Temple's inequality for the quantum dimer model on a graph of twelve sites and 16 bonds

The bonds ⟨ij⟩ are 1–2, 1–3, 2–4, 3–4, 3–5, 4–6, 4–7, 5–7, 5–8, 6–9, 7–9, 7–10, 8–10, 8–11, 10–12, 11–12. The states are the coverings of all sites by disjoint bonds. Each way of re-pairing two dimers has amplitude −t, and adds v to the energy of the covering that allows it. Enclose the lowest eigenvalue E₀ for
  (a) t = 1; v = −4
  (b) t = 2; v = 1

Bounds on energies and overlaps are rounded outwards (lower ones down, upper ones up). Percentages come from the rounded numbers as printed.

(a) No off-diagonal element is positive, so by Perron–Frobenius some ground state is nonnegative and has every symmetry. The amplitudes are ψ₁ on [1–2 3–4 5–7 6–9 8–10 11–12], ψ₂ on [1–2 3–4 5–7 6–9 8–11 10–12], ψ₃ on [1–2 3–4 5–8 6–9 7–10 11–12], ψ₄ on [1–2 3–5 4–6 7–9 8–10 11–12], ψ₅ on [1–2 3–5 4–6 7–9 8–11 10–12], ψ₆ on [1–2 3–5 4–7 6–9 8–10 11–12], ψ₇ on [1–2 3–5 4–7 6–9 8–11 10–12], ψ₈ on [1–3 2–4 5–7 6–9 8–10 11–12], ψ₉ on [1–3 2–4 5–7 6–9 8–11 10–12], ψ₁₀ on [1–3 2–4 5–8 6–9 7–10 11–12]. On the amplitudes, H acts as
  (Hψ)₁ = −16ψ₁ − ψ₂ − ψ₃ − ψ₆ − ψ₈
  (Hψ)₂ = −ψ₁ − 12ψ₂ − ψ₇ − ψ₉
  (Hψ)₃ = −ψ₁ − 8ψ₃ − ψ₁₀
  (Hψ)₄ = −8ψ₄ − ψ₅ − ψ₆
  (Hψ)₅ = −ψ₄ − 8ψ₅ − ψ₇
  (Hψ)₆ = −ψ₁ − ψ₄ − 12ψ₆ − ψ₇
  (Hψ)₇ = −ψ₂ − ψ₅ − ψ₆ − 12ψ₇
  (Hψ)₈ = −ψ₁ − 12ψ₈ − ψ₉ − ψ₁₀
  (Hψ)₉ = −ψ₂ − ψ₈ − 8ψ₉
  (Hψ)₁₀ = −ψ₃ − ψ₈ − 8ψ₁₀

Delete row and column 1. What is left maps (3, 1, 1, 1, 3, 4, 2, 1, 1) to (−41, −9, −12, −13, −41, −55, −26, −13, −11), so none of its levels is below the smallest entry-by-entry ratio of the second vector to the first (Barta). By interlacing, the second level of these equations is at least β = −55/4. Then ⟨(H − E₀)(H − β)⟩ ≥ 0 gives E₀ ≥ ⟨H⟩ − σ²/(β − ⟨H⟩), for a state of variance σ² with ⟨H⟩ < β (Temple), while E₀ ≤ ⟨H⟩.

ψ = (4, 1, 0, 0, 0, 1, 0, 1, 0, 0) has Hψ = (−67, −16, −4, −1, 0, −16, −2, −16, −2, −1), and
  ⟨ψ|ψ⟩ = 16 + 1 + 1 + 1 = 19
  ⟨ψ|Hψ⟩ = −268 − 16 − 16 − 16 = −316
  ⟨Hψ|Hψ⟩ = 4489 + 256 + 16 + 1 + 256 + 4 + 256 + 4 + 1 = 5283
So ⟨H⟩ = −316/19 ≤ −16.6315 and σ² = 5283/19 − (316/19)² ≈ 1.4432. In terms of the three sums, Temple's bound is (β⟨ψ|Hψ⟩ − ⟨Hψ|Hψ⟩)/(β⟨ψ|ψ⟩ − ⟨ψ|Hψ⟩), so E₀ ≥ [−(55/4)·(−316) − 5283]/[−(55/4)·19 + 316] = −3752/219 ≥ −17.1325.

ψ = (16, 4, 2, 0, 0, 4, 2, 4, 1, 1) has Hψ = (−270, −67, −33, −4, −2, −66, −32, −66, −16, −14), and
  ⟨ψ|ψ⟩ = 256 + 16 + 4 + 16 + 4 + 16 + 1 + 1 = 314
  ⟨ψ|Hψ⟩ = −4320 − 268 − 66 − 264 − 64 − 264 − 16 − 14 = −5276
  ⟨Hψ|Hψ⟩ = 72900 + 4489 + 1089 + 16 + 4 + 4356 + 1024 + 4356 + 256 + 196 = 88686
So ⟨H⟩ = −5276/314 = −2638/157 ≤ −16.8025 and σ² = 88686/314 − (5276/314)² ≈ 0.1139. Then E₀ ≥ [−(55/4)·(−5276) − 88686]/[−(55/4)·314 + 5276] ≥ −16.8399. This state's squared overlap with the ground state is at least (β − ⟨H⟩)/(β − E₀) (Eckart), and so by the lower bound at least 0.987.

Hence −16.8399 ≤ E₀ ≤ −16.8025, a gap of 4.7% of the trial energy's depth below the best unsymmetrized configuration (at −16). Numerically (uncertified) E₀ ≈ −16.8184, so the lower bound has 57% of the slack.

(b) Now
  (Hψ)₁ = 4ψ₁ − 2ψ₂ − 2ψ₃ − 2ψ₆ − 2ψ₈
  (Hψ)₂ = −2ψ₁ + 3ψ₂ − 2ψ₇ − 2ψ₉
  (Hψ)₃ = −2ψ₁ + 2ψ₃ − 2ψ₁₀
  (Hψ)₄ = 2ψ₄ − 2ψ₅ − 2ψ₆
  (Hψ)₅ = −2ψ₄ + 2ψ₅ − 2ψ₇
  (Hψ)₆ = −2ψ₁ − 2ψ₄ + 3ψ₆ − 2ψ₇
  (Hψ)₇ = −2ψ₂ − 2ψ₅ − 2ψ₆ + 3ψ₇
  (Hψ)₈ = −2ψ₁ + 3ψ₈ − 2ψ₉ − 2ψ₁₀
  (Hψ)₉ = −2ψ₂ − 2ψ₈ + 2ψ₉
  (Hψ)₁₀ = −2ψ₃ − 2ψ₈ + 2ψ₁₀

Delete row and column 1. What is left maps (4, 1, 5, 5, 4, 5, 2, 3, 2) to (−4, −2, −8, −10, −8, −11, −4, −6, −2), so β = −11/5.

ψ = (3, 3, 2, 2, 2, 3, 3, 3, 2, 2) has Hψ = (−10, −7, −6, −6, −6, −7, −7, −5, −8, −6), and
  ⟨ψ|ψ⟩ = 9 + 9 + 4 + 4 + 4 + 9 + 9 + 9 + 4 + 4 = 65
  ⟨ψ|Hψ⟩ = −30 − 21 − 12 − 12 − 12 − 21 − 21 − 15 − 16 − 12 = −172
  ⟨Hψ|Hψ⟩ = 100 + 49 + 36 + 36 + 36 + 49 + 49 + 25 + 64 + 36 = 480
So ⟨H⟩ = −172/65 ≤ −2.6461 and σ² = 480/65 − (172/65)² ≈ 0.3825. Then E₀ ≥ [−(11/5)·(−172) − 480]/[−(11/5)·65 + 172] = −508/145 ≥ −3.5035.

ψ = (14, 13, 10, 9, 9, 12, 12, 12, 11, 9) has Hψ = (−38, −35, −26, −24, −24, −34, −32, −32, −28, −26), and
  ⟨ψ|ψ⟩ = 196 + 169 + 100 + 81 + 81 + 144 + 144 + 144 + 121 + 81 = 1261
  ⟨ψ|Hψ⟩ = −532 − 455 − 260 − 216 − 216 − 408 − 384 − 384 − 308 − 234 = −3397
  ⟨Hψ|Hψ⟩ = 1444 + 1225 + 676 + 576 + 576 + 1156 + 1024 + 1024 + 784 + 676 = 9161
So ⟨H⟩ = −3397/1261 ≤ −2.6938 and σ² = 9161/1261 − (3397/1261)² ≈ 0.0078. Then E₀ ≥ [−(11/5)·(−3397) − 9161]/[−(11/5)·1261 + 3397] = −4219/1557 ≥ −2.7097. This state's squared overlap with the ground state is at least 0.968.

Hence −2.7097 ≤ E₀ ≤ −2.6938, a gap of 0.34% of the trial energy's depth below the best unsymmetrized configuration (at 2). Numerically E₀ ≈ −2.6954, so the lower bound has 90% of the slack.